Five neutrons in the 1g9/2 shell with a quadrupole force: bounds on the lowest I = 15/2 level

Five neutrons occupy one j = 9/2 orbit, a finite basis of 10 states. In MeV,
H = −n₀ − 0.65 n₂ − 0.02 n₄ + 0.48 n₆ + 0.18 n₈,
where n_J counts the pairs of angular momentum J = 0, 2, …, 8. The pair energies are those of a pure quadrupole–quadrupole attraction, rounded. Bound E, the lowest of the two levels with total spin I = 15/2.

Bounds are rounded outwards (lower ones down, upper ones up), and the certificate's collected terms down. Gaps and percentages come from the printed numbers.

⟨H⟩ depends only on the mean n_J ≥ 0, so minimizing it under any conditions that every state obeys bounds E from below. There are 5·4/2 = 10 pairs, so E ≥ 10·(−1) = −10. Written as a sum over pairs, I² fixes X = 6 n₂ + 20 n₄ + 42 n₆ + 72 n₈ at I(I + 1) + 5·3·j(j + 1) = 255/4 + 1485/4 = 435. These sum rules give −2.88, at n₀ = 95/24 and n₈ = 145/24.

The square of the rank-k multipole operator (k = 2, …, 9) can't be negative. Recoupled into pairs, it is G_k = 5 + 2 Σ R_k(J) n_J ≥ 0, with R_k(J) = −10{9/2 9/2 J; 9/2 9/2 k} (a 6j symbol). With v particles unpaired (the seniority), the quasi-spin Casimir gives n₀ = (5 − v)(7 − v)/20. The levels divide into 1 with v = 3 and 1 with v = 5, so n₀ ≤ 2/5.

Of these 9 inequalities the minimum violates five. Each step imposes the violated one that raises the bound most. Only the closest runners-up are named, and bounds come from the unrounded minima.
1. G₃ = 5 − (858 n₀ + 299 n₂ − 347 n₄ − 160 n₆ + 420 n₈)/429 is −8.83 there. Imposing G₃ ≥ 0 gives E ≥ −0.75, at n₂ ≈ 2.52, n₄ ≈ 2.28 and n₈ ≈ 5.20. In its place, G₉ (which was −2.9) would give −1.89, n₀ ≤ 2/5 would give −1.90 and G₅ (which was −5.8) would give −2.28.
2. G₄ = 5 + (2574 n₀ + 39 n₂ − 1051 n₄ + 984 n₆ − 1116 n₈)/1287 is −1.29 there. Imposing G₄ ≥ 0 gives E ≥ −0.65, at n₀ ≈ 0.972, n₂ ≈ 0.810, n₄ ≈ 3.11 and n₈ ≈ 5.11.
3. Imposing n₀ ≤ 2/5 gives E ≥ −0.57, at n₀ = 2/5, n₂ ≈ 1.89, n₄ ≈ 2.28, n₆ ≈ 0.439 and n₈ ≈ 5.00.
Now all 9 hold. For a certificate, subtract the conditions with rounded multipliers, collect terms, and give all 10 pairs the lowest coefficient:
H ≥ H − 0.3678 G₃ − 0.1856 G₄ − 0.1364 (2/5 − n₀) − 0.01667 (X − 435)
≥ 4.4298 − 0.4992 n₀ − 0.4993 n₂ − 0.4994 n₄ − 0.4993 n₆ − 0.4993 n₈
≥ 4.4298 − 10·0.4994 ≥ −0.57.
Leaving out one group at a time, the linear program falls to −1.90 without the odd-rank G_k, to −0.75 without the even-rank G_k and to −0.65 without seniority.

Trial states in this sector bound E from above. The best I = 15/2 vector in 7 determinants (6 ms), with n_J ≈ 0.40, 0.45, 3.18, 2.03, 3.94, gives E ≤ 0.93. (The state of seniority 3 does as well, to two decimals.) (A state of greatest G₂ does as well, to two decimals.) The best vector's excess of 1.50 MeV over −0.57 comes from the certificate's terms (multiplier times value in the unrounded state), led by 0.3678·3.36 for G₃ (82%) and 0.1856·1.35 for G₄ (17%). The other 1% is rounding.

For O of the form a†a†a† (T1) or a†a†a (T2), the three-body terms of O†O + OO† ≥ 0 cancel, which leaves 22 matrix conditions on the n_J, of size ≤ 5. Step 3 violates ten, above all T2 at rank 3/2. That one implies 108 n₀ + 18 n₂ + 15 n₄ + 233 n₆ − 123 n₈ ≥ 0, where step 3 has −401, and this cut alone gives −0.09. With all 22, a minimum (uncertified) has n_J ≈ 0.40, 1.64, 1.69, 2.01, 4.26.
conditions | E ≥ | gap | time
sum rules | −2.88 | 257% | <1 ms
linear program | −0.57 | 101% | <1 ms
+ T1 | 0.03 | 61% | 10 ms
+ T2 | 0.23 | 47% | 30 ms
Gaps to the upper bound are shares of the 1.48 MeV spread of the pair energies. So 0.23 ≤ E ≤ 0.93 MeV, with the lower bound from the T2 row, whose own certificate isn't printed.

Nearby spins have these numbers of levels, two lower bounds and upper bound.
I | levels | linear program | + T1, T2 | E ≤
7/2 | 2 | −1.37 | −0.46 | −0.32
9/2 | 3 | −1.23 | −0.42 | −0.16
11/2 | 2 | −1.03 | −0.23 | 0.37
13/2 | 2 | −0.82 | −0.02 | 0.18
15/2 | 2 | −0.57 | 0.23 | 0.93
17/2 | 2 | −0.28 | 0.51 | 0.60
19/2 | 1 | 0.09 | 0.91 | 1.75
21/2 | 1 | 0.38 | 1.16 | 1.22
The ground state lies at or below −0.32. Run on all 12 possible spins, listed or not, the linear program leaves I ≤ 15/2 for it, the least bound among the rest being −0.28 at I = 17/2. Adding T1 and T2 leaves 3/2 ≤ I ≤ 9/2, the least bound among the rest being −0.25 at I = 1/2.